N-representability conditions beyond T1 and T2: 6 electrons in 6 orbitals of cyanamide with its N1–C–N3 angle at 100°

Cyanamide (CH₂N₂, SMILES NC#N, with its heavy atoms numbered from the left), with its N1–C–N3 angle set to 100°. Its heavy atoms lie in the xy plane. Bond lengths in Å: N1–C 1.32; C–N3 1.15. We keep 6 electrons in 6 atom-centred combinations of RHF/6-31G orbitals, and freeze the other 16. They are 1 = sp(N1→C), 2 = sp(C→N1), 3 = sp(C), 4 = p(N3), 5 = pz(C), 6 = pz(N3).

H = Σ h_pq E_pq + ½ Σ (pq|rs)(E_pq E_rs − δ_qr E_ps), where E_pq = a_p†a_q + b_p†b_q, and a and b annihilate up and down electrons. Our bounds are for this finite model, defined by these rounded integrals, with h_pq = h_qp, (pq|rs) = (qp|rs) = (rs|pq) and all others zero. Repulsion integrals under 2 were replaced by their mean field. All energies are in millihartree.
h11 = −2579, h22 = −2873, h33 = −2675, h44 = −2456, h55 = −2669, h66 = −2442, h12 = −633, h13 = 10, h14 = −28, h23 = −36, h24 = −154, h34 = 100, h56 = −172
(11|11) = 963, (11|22) = 558, (11|33) = 361, (11|44) = 309, (11|55) = 416, (11|66) = 294, (22|22) = 824, (22|33) = 585, (22|44) = 374, (22|55) = 634, (22|66) = 365, (33|33) = 687, (33|44) = 331, (33|55) = 572, (33|66) = 326, (44|44) = 765, (44|55) = 365, (44|66) = 674, (55|55) = 642, (55|66) = 371, (66|66) = 739
(12|12) = 16, (13|13) = 9, (15|15) = 2, (23|23) = 50, (24|24) = 3, (25|25) = 66, (34|34) = 4, (35|35) = 68, (36|36) = 3, (46|46) = 39, (56|56) = 5
(11|12) = 17, (11|13) = −59, (11|14) = 4, (11|23) = 19, (11|24) = −9, (11|34) = −2, (11|56) = −7, (22|12) = 30, (22|13) = −8, (22|14) = 2, (22|23) = 23, (22|24) = −15, (22|34) = 5, (22|56) = −11, (33|12) = −4, (33|13) = 21, (33|23) = 4, (33|24) = −3, (33|34) = 16, (33|56) = −12, (44|12) = 4, (44|14) = 4, (44|23) = −29, (44|24) = −9, (44|56) = −12, (55|12) = 5, (55|13) = 6, (55|23) = 7, (55|24) = −6, (55|34) = 6, (55|56) = −7, (66|12) = 3, (66|13) = 2, (66|14) = 3, (66|23) = −25, (66|24) = −8, (66|34) = 2, (66|56) = −12
(12|13) = −3, (12|23) = 5, (12|24) = −2, (13|23) = −6, (15|35) = 2, (16|25) = 2, (23|24) = −3, (23|34) = 3, (23|56) = −4, (24|56) = 2, (25|26) = −3, (25|35) = 32, (25|36) = −5, (25|45) = −2, (25|46) = 4, (26|35) = −3, (34|56) = −2, (35|36) = −6, (35|45) = −2, (35|46) = −2

We want a narrow window on the energy E of the lowest singlet. What should we reach for if even the three-index conditions T1 and T2 aren't enough? The variational 2-RDM (two-electron reduced density matrix) lower bound, or bootstrap, is a semidefinite program. Its unknowns are the one- and two-body moments (expectation values), and it minimizes ⟨H⟩ under conditions that the true state meets. The moments that it finds, the minimizer, need not be those of any state. They can be taken real, and averaged over spin rotations and the changes of orbitals' signs that leave H unchanged. We start with the sum rules ⟨N⟩ = 6, ⟨E_pq N⟩ = 6⟨E_pq⟩ and ⟨S²⟩ = 0, and with ⟨O†O⟩ ≥ 0 for every O that removes two electrons (the P condition), adds two (Q) or moves one (G). Once we have added the three-index conditions, we set a target for the gap. At each step we try several further conditions, and keep the cheapest that meets the target, or else the cheapest that gains at least two thirds as much as the best.

For orbital 1, say, n1 = E11, q1 = n1 − 1, S1 is its spin, and s1 projects on single occupation. A configuration lists the number of electrons in each orbital. The upper bound comes from a trial state, here the lowest singlet eigenvector, at −10847.193. Its main configurations, with their weights rounded down, are 111111 21.1%, 201111 9.8%, 112011 9.2%, 112002 8.1%, 021111 6.4%, 111102 6.1%. Numbers are computed in floating point unless they are called proved. Proved bounds are rounded outwards. Unproved energies and gains can be off by 1 in their last digit, as we round them so that they add up. Working uses the printed numbers, an expectation value given without working uses the unrounded moments, and a 0 may be a small number rounded.

P, Q and G give −10857.290, which leaves a gap of 10.097. We show a few of the moments, rounded, in units of 10⁻⁴. We mostly pick ones that differ a lot from the trial state's.
moment | meaning | trial state | minimizer
S1·S5 | spin correlation of sp(N1→C) and pz(C) | −159 | −249
S1·S6 | spin correlation of sp(N1→C) and pz(N3) | 142 | 216
S2·S5 | spin correlation of sp(C→N1) and pz(C) | 116 | 211
S2·S6 | spin correlation of sp(C→N1) and pz(N3) | −119 | −194
S3·S6 | spin correlation of sp(C) and pz(N3) | −513 | −611
E32 | an electron from sp(C→N1) to sp(C) | 617 | 642
E52E53 | electrons from sp(C→N1) to pz(C) and from sp(C) to pz(C) | −48 | −183
Against the trial state, the minimizer changes the terms of H that move no electrons by −17.76. Among the others, it saves most on moving two electrons from sp(C→N1) and sp(C) to pz(C) (−0.87), then an electron from sp(C→N1) to sp(C) (−0.72), then a pair from sp(C→N1) to sp(C) (−0.62).

Erdahl's T1 condition is ⟨O†O + OO†⟩ ≥ 0 for any sum O of products of three annihilators. The three-body terms cancel. T2 is like T1, but for products of a creator followed by two annihilators. The negative eigenvalues of the whole T1 matrix, over spin orbitals, add up to −1866 in those units, with most weight on products of the orbitals 345 (6%), 356 (5%), 336 (5%) and 125 (5%). Those of T2 add up to −9116, led by 4†36 (3%), 3†45 (3%), 5†34 (2%) and 6†34 (2%).

T2′ extends T2 by letting each of its two squares add its own single annihilators, on any of the same orbitals, to O.
Adding all of T1, which costs 2695, leaves 2.938. Adding all of T2′ as well, which costs 30201, leaves 0.798.

Step 1. Together they give −10847.991, which leaves a gap of 0.798. We set a target of 0.03.
moment | meaning | trial state | minimizer
q5 | excess electrons in pz(C) | −1532 | −1507
q6 | excess electrons in pz(N3) | 1547 | 1519
s6 | pz(N3) singly occupied | 6066 | 6097
E31 | an electron from sp(N1→C) to sp(C) | 2055 | 2058
E32 | an electron from sp(C→N1) to sp(C) | 617 | 620
Against the trial state, the minimizer changes the terms of H that move no electrons by −1.94. Among the others, it saves most on moving an electron from sp(C→N1) to sp(C) (−0.06), then an electron from sp(N1→C) to sp(C) (−0.04), then an electron from sp(C→N1) to p(N3) (−0.03).

We can ask that a few orbitals have a positive reduced density matrix, with only the electron numbers and spins that the other orbitals can complete. Its higher moments are new unknowns, shared with any other condition on those orbitals. Three-positivity is ⟨O†O⟩ ≥ 0 for every O with terms of degree one and three, with the three-body moments as new unknowns.
A condition's cost is its number of Lagrange multipliers: one for an equation or inequality, and r(r + 1)/2 for each spin block with r rows, which makes 2034 for P, Q and G. Its least eigenvalue is that of its matrix at the current minimizer, in the moments' units, with a row for each distinct product of operators. Its gain is the rise in the bound when we add it and solve again. A density matrix has a row for each allowed state. Higher moments are chosen to make the least eigenvalue as large as possible, even where kept conditions share them.
To search for good orbitals for a type and size of condition, we find its least eigenvalue on up to 20 sets, and try those where it is lowest.
condition | cost | least eigenvalue | gain
density matrix of {3,4,5} | 105 | −0.14 | 0.027
density matrix of {1,4,5,6} | 860 | −0.16 | 0.356
density matrix of {2,4,5,6} | 860 | −0.16 | 0.395
density matrix of {3,4,5,6} | 860 | −0.22 | 0.316
density matrices of all triples | 2100 | −0.14 | 0.035
three-positivity on {3,4,5,6} | 5732 | −4.8 | 0.203
three-positivity on {1,3,4,5,6} | 21330 | −9.8 | 0.598
three-positivity on {2,3,4,5,6} | 21330 | −9.9 | 0.660
We keep three-positivity on {2,3,4,5,6}, and the gap falls to 0.138.

Step 2. The unit is now 10⁻⁵.
moment | meaning | trial state | minimizer
S1·S5 | spin correlation of sp(N1→C) and pz(C) | −1594 | −1617
S2·S5 | spin correlation of sp(C→N1) and pz(C) | 1158 | 1177
S2·S6 | spin correlation of sp(C→N1) and pz(N3) | −1187 | −1205
E32 | an electron from sp(C→N1) to sp(C) | 6173 | 6180
E42 | an electron from sp(C→N1) to p(N3) | 24808 | 24821

The Brillouin conditions are ⟨[H, E_pq]⟩ = 0, which holds in any eigenstate.
condition | cost | least eigenvalue | gain
Brillouin conditions | 15 | – | 0.000
density matrix of {1,2,3} | 105 | 0.35 | 0.000
density matrix of {1,2,3,4} | 860 | −0.11 | 0.029
density matrix of {1,2,3,5} | 860 | −0.08 | 0.041
density matrix of {1,2,4,6} | 860 | −0.07 | 0.029
three-positivity on {1,2,4,6} | 5732 | −0.23 | 0.003
three-positivity on {1,2,3,4,5} | 21330 | −5.4 | 0.071
three-positivity on {1,2,3,4,6} | 21330 | −4.6 | 0.054
three-positivity on {1,3,4,5,6} | 21330 | −0.23 | 0.001
The last addition has cut the gain of three-positivity on {1,3,4,5,6} from 0.598 to 0.001. We keep three-positivity on {1,2,3,4,5}, and the gap falls to 0.067.

Step 3.
moment | meaning | trial state | minimizer
q1q5 | excess electrons in sp(N1→C) times excess electrons in pz(C) | −30 | −18
S1·S5 | spin correlation of sp(N1→C) and pz(C) | −1594 | −1608
S2·S5 | spin correlation of sp(C→N1) and pz(C) | 1158 | 1168
E31 | an electron from sp(N1→C) to sp(C) | 20552 | 20547
E42 | an electron from sp(C→N1) to p(N3) | 24808 | 24816

condition | cost | least eigenvalue | gain
density matrix of {1,2,3} | 105 | 0.24 | 0.000
density matrix of {1,2,3,5} | 860 | 0.01 | 0.009
density matrix of {1,2,4,6} | 860 | 0.01 | 0.004
density matrix of {2,3,4,6} | 860 | −0.02 | 0.020
three-positivity on {1,2,3,5} | 5732 | 0.56 | 0.000
three-positivity on {1,2,3,4,6} | 21330 | 0.17 | 0.004
three-positivity on {1,2,3,5,6} | 21330 | −0.32 | 0.008
three-positivity on {1,2,4,5,6} | 21330 | −0.13 | 0.009
We keep the density matrix of {2,3,4,6}, and the gap falls to 0.047.

Step 4.
moment | meaning | trial state | minimizer
q1q5 | excess electrons in sp(N1→C) times excess electrons in pz(C) | −30 | −17
q1q6 | excess electrons in sp(N1→C) times excess electrons in pz(N3) | −36 | −47
S1·S5 | spin correlation of sp(N1→C) and pz(C) | −1594 | −1607
E31 | an electron from sp(N1→C) to sp(C) | 20552 | 20548
E42 | an electron from sp(C→N1) to p(N3) | 24808 | 24814
Against the trial state, the minimizer changes the terms of H that move no electrons by −0.138. Among the others, it saves most on moving an electron from sp(C→N1) to p(N3) (−0.021), then an electron from sp(N1→C) to sp(C) (−0.011), then a pair from sp(C→N1) to pz(C) (−0.011).

condition | cost | least eigenvalue | gain
density matrix of {1,2,3} | 105 | 0.23 | 0.000
density matrix of {1,2,3,5} | 860 | 0.01 | 0.006
density matrix of {1,2,4,6} | 860 | 0.01 | 0.004
density matrix of {1,4,5,6} | 860 | 0.02 | 0.003
three-positivity on {1,2,3,5} | 5732 | 0.52 | 0.000
three-positivity on {1,2,3,5,6} | 21330 | −0.23 | 0.005
three-positivity on {1,2,4,5,6} | 21330 | 0.02 | 0.007
We keep the density matrix of {1,2,3,5}, and the gap falls to 0.041.

We stop here, at our limit of four steps.

These four additions cost 44380, and fall short of the target. Leaving out each addition in turn would lose 0.443, 0.034, 0.017 and 0.006. With our additions but without T2′, the gap would be 0.062.

For the conditions that we kept, the Lagrange multipliers write H as a constant plus terms with nonnegative expectation values (a sum-of-squares certificate, too long to print). Rounding them and the trial state, checking in exact arithmetic and rounding the result outwards proves −10847.235 ≤ E ≤ −10847.192.
Evaluating the certificate in the trial state shows where the remaining gap is, rounded so as to add up: 0.005 in all of T2′, 0.026 in three-positivity on {2,3,4,5,6}, 0.008 in three-positivity on {1,2,3,4,5}, 0.001 in the density matrix of {2,3,4,6} and 0.001 in the density matrix of {1,2,3,5}. The other conditions have under 0.001 each.